Moment hierarchy for the spin-1/2 Heisenberg model on the frustrated bilayer Lieb lattice, J = (1, 1, 1, 1)

Spins 1/2 sit on the infinite frustrated bilayer Lieb lattice. Its 2D cell has six sites (A1, A2, B1 to B4), and B1(0,−1) is B1 shifted by (0,−1) cells. Each cell's 19 bonds form four symmetry classes:
class 1, J₁ = 1: A1–B1, A1–B1(0,−1), A1–B4, A1–B4(−1,0), A2–B2, A2–B2(0,−1), A2–B3, A2–B3(−1,0) (in a layer, making separate nets)
class 2, J₂ = 1: A1–A2 (rungs, making dimers)
class 3, J₃ = 1: B1–B2, B3–B4 (rungs, making dimers)
class 4, J₄ = 1: A1–B2, A1–B2(0,−1), A1–B3, A1–B3(−1,0), A2–B1, A2–B1(0,−1), A2–B4, A2–B4(−1,0) (diagonals between the layers, making separate nets)
H = Σ J Sᵢ·Sⱼ counts each bond once, with ħ = 1. Bound the ground-state energy per site, e.

Bounds and proved ranges are rounded outwards (lower ends down, upper ends up), and a tiny safety margin can shift even round values. Gaps and percentages come from the printed numbers.

Let c₁, c₂, c₃, c₄ be the means of ⟨S·S⟩ over each class. Then e = (4/3)c₁ + (1/6)c₂ + (1/3)c₃ + (4/3)c₄. Squares give a first bound. Their four-spin terms cancel by S×S = iS, and an unbonded pair is given its extreme S·S.
Let S be A1's spin, and L₁ the sum over B1, B1(0,−1), B4, B4(−1,0), L₂ the spin of A2 and L₄ the sum over B2, B2(0,−1), B3, B3(−1,0). For U = −1.5 S − 0.2 L₁ − 0.5 L₂ − 0.2 L₄ + iS×(0.4 L₁ + L₂ + 0.4 L₄) and V = 0.7 + S·(0.4 L₁ + L₂ + 0.4 L₄),
  0 ≤ U†·U + V² = 2.1775 + 2.04 S·L₁ + 3.9 S·L₂ + 2.04 S·L₄ + 0.16 L₁² + 0.8 L₁·L₂ + 0.32 L₁·L₄ + L₂² + 0.8 L₂·L₄ + 0.16 L₄².
On average S·L₁ = 4c₁, S·L₂ = c₂, S·L₄ = 4c₄, L₁² ≤ 6, L₁·L₂ = 4c₄, L₁·L₄ ≤ 3 + 4c₃, L₂² = 0.75, L₂·L₄ = 4c₁ and L₄² ≤ 6, so 11.36 c₁ + 3.9 c₂ + 1.28 c₃ + 11.36 c₄ ≥ −5.8075.
Let S be B1's spin, and L₁ the sum over A1, A1(0,1), L₃ the spin of B2 and L₄ the sum over A2, A2(0,1). For U = −1.5 S − 0.3 L₁ − 0.5 L₃ − 0.3 L₄ + iS×(0.6 L₁ + L₃ + 0.6 L₄) and V = 0.7 + S·(0.6 L₁ + L₃ + 0.6 L₄),
  0 ≤ U†·U + V² = 2.1775 + 2.82 S·L₁ + 3.9 S·L₃ + 2.82 S·L₄ + 0.36 L₁² + 1.2 L₁·L₃ + 0.72 L₁·L₄ + L₃² + 1.2 L₃·L₄ + 0.36 L₄².
On average S·L₁ = 2c₁, S·L₃ = c₃, S·L₄ = 2c₄, L₁² ≤ 2, L₁·L₃ = 2c₄, L₁·L₄ ≤ 0.5 + 2c₂, L₃² = 0.75, L₃·L₄ = 2c₁ and L₄² ≤ 2, so 8.04 c₁ + 1.44 c₂ + 3.9 c₃ + 8.04 c₄ ≥ −4.7275.
Multiplying by 0.07409 and 0.06115 and adding gives e ≥ −0.71937 + R, with the remainder R = 0.00003 c₁ − 0.21035 c₂ + 0.00002 c₃ + 0.00003 c₄ (rounded away from zero). Since c₁ ≥ −3/4, c₂ ≤ 1/4, c₃ ≥ −3/4 and c₄ ≥ −3/4, R ≥ −0.05265. So e ≥ −0.7721.

Any state bounds e from above. These repeat a unit along the given cell vectors, perhaps with commuting or disjoint gates on top, so that interval arithmetic can evaluate them on the infinite lattice.
optimized unit | repeated by | e ≤
six unentangled spins | (1,0) (0,1) | −0.5416
six spins with 19 commuting gates exp(−iθSᶻSᶻ), one a bond, in local axes | (1,0) (0,1) | −0.6616
one 12-site cluster | (1,1) (1,−1) | −0.6264
one 12-site cluster joined by two 4-site gates | (1,1) (1,−1) | −0.6613

The matrix ⟨P†Q⟩ over any list of operators is positive semidefinite in every state. A ground state averaged over symmetries keeps its energy, so entries can be equated under translations and 16 point operations, and many vanish or coincide by spin symmetries and time reversal. Optimizing over the remaining entries, or moments, is a semidefinite program, whose dual certificate is verified in interval arithmetic. Lists are centred on A1 and B1, with 1 included, and reach is the sum of an operator's sites' distances from the centre, in bonds. For example, with A1, B1, A2 as sites 0 to 2, the matrix's real part, summed over components, includes
P \ Q | S₀ | S₁ | S₂ | iS₀×S₁ | iS₀×S₂
S₀ | 3/4 | c₁ | c₂ | −c₁ | −c₂
S₁ | c₁ | 3/4 | c₄ | c₁ | 0
S₂ | c₂ | c₄ | 3/4 | 0 | c₂
iS₀×S₁ | −c₁ | c₁ | 0 | 3/8 − (1/2)c₁ | (1/2)c₄
iS₀×S₂ | −c₂ | 0 | c₂ | (1/2)c₄ | 3/8 − (1/2)c₂

rung | operators added (how many at each centre) | moments | e ≥ | relative gap to −0.6616 | uncertified c₁, c₂, c₃, c₄ | seconds
1 | Sᵢ to reach 1 (10+6) | 10 | −1.6251 | 146% | −0.750, 0.750, 0.750, −0.750 | <0.1
2 | Sᵢ to reach 3 (42+30) | 48 | −1.6251 | 146% | −0.750, 0.750, 0.750, −0.750 | <0.1
3 | Sᵢ·Sⱼ on bonds to reach 4 (41+41) | 153 | −0.9049 | 37% | −0.386, 0.250, 0.250, −0.386 | <0.1
4 | Sᵢ×Sⱼ on bonds to reach 5 (89+65) | 565 | −0.7339 | 11% | −0.322, 0.250, 0.250, −0.322 | 0.6
5 | rank-2 SᵢSⱼ on bonds to reach 4 (41+41) | 565 | −0.7337 | 11% | −0.322, 0.250, 0.250, −0.322 | 0.6
6 | products of spins two steps apart to reach 2 (96+48) | 1176 | −0.6931 | 4.8% | −0.307, 0.250, 0.249, −0.307 | 2
7 | three-spin products to reach 2 (144+40) | 1370 | −0.6905 | 4.4% | −0.306, 0.250, 0.250, −0.306 | 4
8 | Sᵢ to reach 4 (58+62); Sᵢ×Sⱼ on bonds to reach 6 (101+71); products of spins two steps apart to reach 3 (120+84); three-spin products to reach 4 (416+304) | 4498 | −0.6879 | 4.0% | −0.305, 0.250, 0.250, −0.305 | 47
Rank 2 is the symmetric traceless part of the tensor product, and pairs two steps apart get all three products. Three-spin products live on connected triples, as Sᵢ(Sⱼ·Sₖ) and Sᵢ·(Sⱼ×Sₖ). The levels of an eight-arm star require 4c₁ + 4c₄ ≥ −2.5, but rungs 1, 2, 3, 4 and 5 have −6.000, −6.000, −3.088, −2.576 and −2.576. Rung 6 has −2.456.

Starting from rung 7's −0.6905, each group of operators is either dropped or extended by one shell, and the extensions' gains were used to choose rung 8:
operators | e ≥ if dropped | next reach (how many) | moments | e ≥ if extended
Sᵢ | −0.6962 | 4 (58+62) | 1754 | −0.6900
Sᵢ·Sⱼ on bonds | −0.6906 | 5 (89+65) | 1598 | −0.6905
Sᵢ×Sⱼ on bonds | −0.7052 | 6 (101+71) | 1489 | −0.6905
rank-2 SᵢSⱼ on bonds | −0.6905 | 5 (89+65) | 1598 | −0.6905
products of spins two steps apart | −0.6935 | 3 (120+84) | 1401 | −0.6904
three-spin products | −0.6931 | 3 (320+160) | 2056 | −0.6883
Dropping Sᵢ×Sⱼ on bonds costs most, 0.0147 or 51% of that rung's gap. Of the extensions that were run, that of three-spin products gains most, 0.0022 or 7.6% of that rung's gap. Adding Sᵢ·Sⱼ on bonds gained 0.7202 at first, but only 0.0001 of that is lost by dropping them now.

Rung 8 raises the −0.7721 worked out above to −0.6879, with a separate certificate that isn't printed. So −0.6879 ≤ e ≤ −0.6616, which is 0.1200 to 0.1463 below the unentangled state's −0.5416. Diagonalizing 18 sites with periods (1,1) (1,−2) gives an uncertified −0.6943, which the lower bound rules out for the infinite lattice. Minimizing and maximizing a mean under rung 7 and e ≤ −0.6616 bounds it too.
symmetry-averaged mean | rung 8, uncertified | best trial state | proved range
c₁ | −0.305 | −0.295 | −0.351 to −0.227
c₂ | 0.250 | 0.250 | ≥ 0.158
c₃ | 0.250 | 0.250 | not run
c₄ | −0.305 | −0.295 | −0.351 to −0.227
S·S on A1–A1(1,0) (2 steps) | 0.198 | not run | 0.104 to 0.242
S·S on A1–A2(1,0) (2 steps) | 0.198 | not run | 0.104 to 0.242
S·S on A1–B1(1,0) (3 steps) | −0.202 | not run | −0.286 to −0.071
S·S on A1–B2(1,0) (3 steps) | −0.202 | not run | not run
S·S on A1–A1(1,1) (4 steps) | 0.183 | not run | not run

At other values of J₂, rung 7 and a state with commuting gates, its repeating unit and angles chosen afresh for each row, give these bounds, beside the rung's uncertified means:
J₂ | e ≥ | e ≤ | relative gap | c₁ | c₂ | c₃ | c₄ | S·S on A1–A1(1,0)
0.25 | −0.7218 | −0.6928 | 4.2% | −0.31 | 0.25 | 0.25 | −0.31 | 0.20
0.5 | −0.7114 | −0.6824 | 4.2% | −0.31 | 0.25 | 0.25 | −0.31 | 0.20
0.75 | −0.7010 | −0.6720 | 4.3% | −0.31 | 0.25 | 0.25 | −0.31 | 0.20
1.25 | −0.6801 | −0.6512 | 4.4% | −0.31 | 0.25 | 0.25 | −0.31 | 0.20
1.5 | −0.6697 | −0.6408 | 4.5% | −0.31 | 0.25 | 0.25 | −0.31 | 0.20
2 | −0.6489 | −0.6199 | 4.7% | −0.31 | 0.25 | 0.25 | −0.31 | 0.20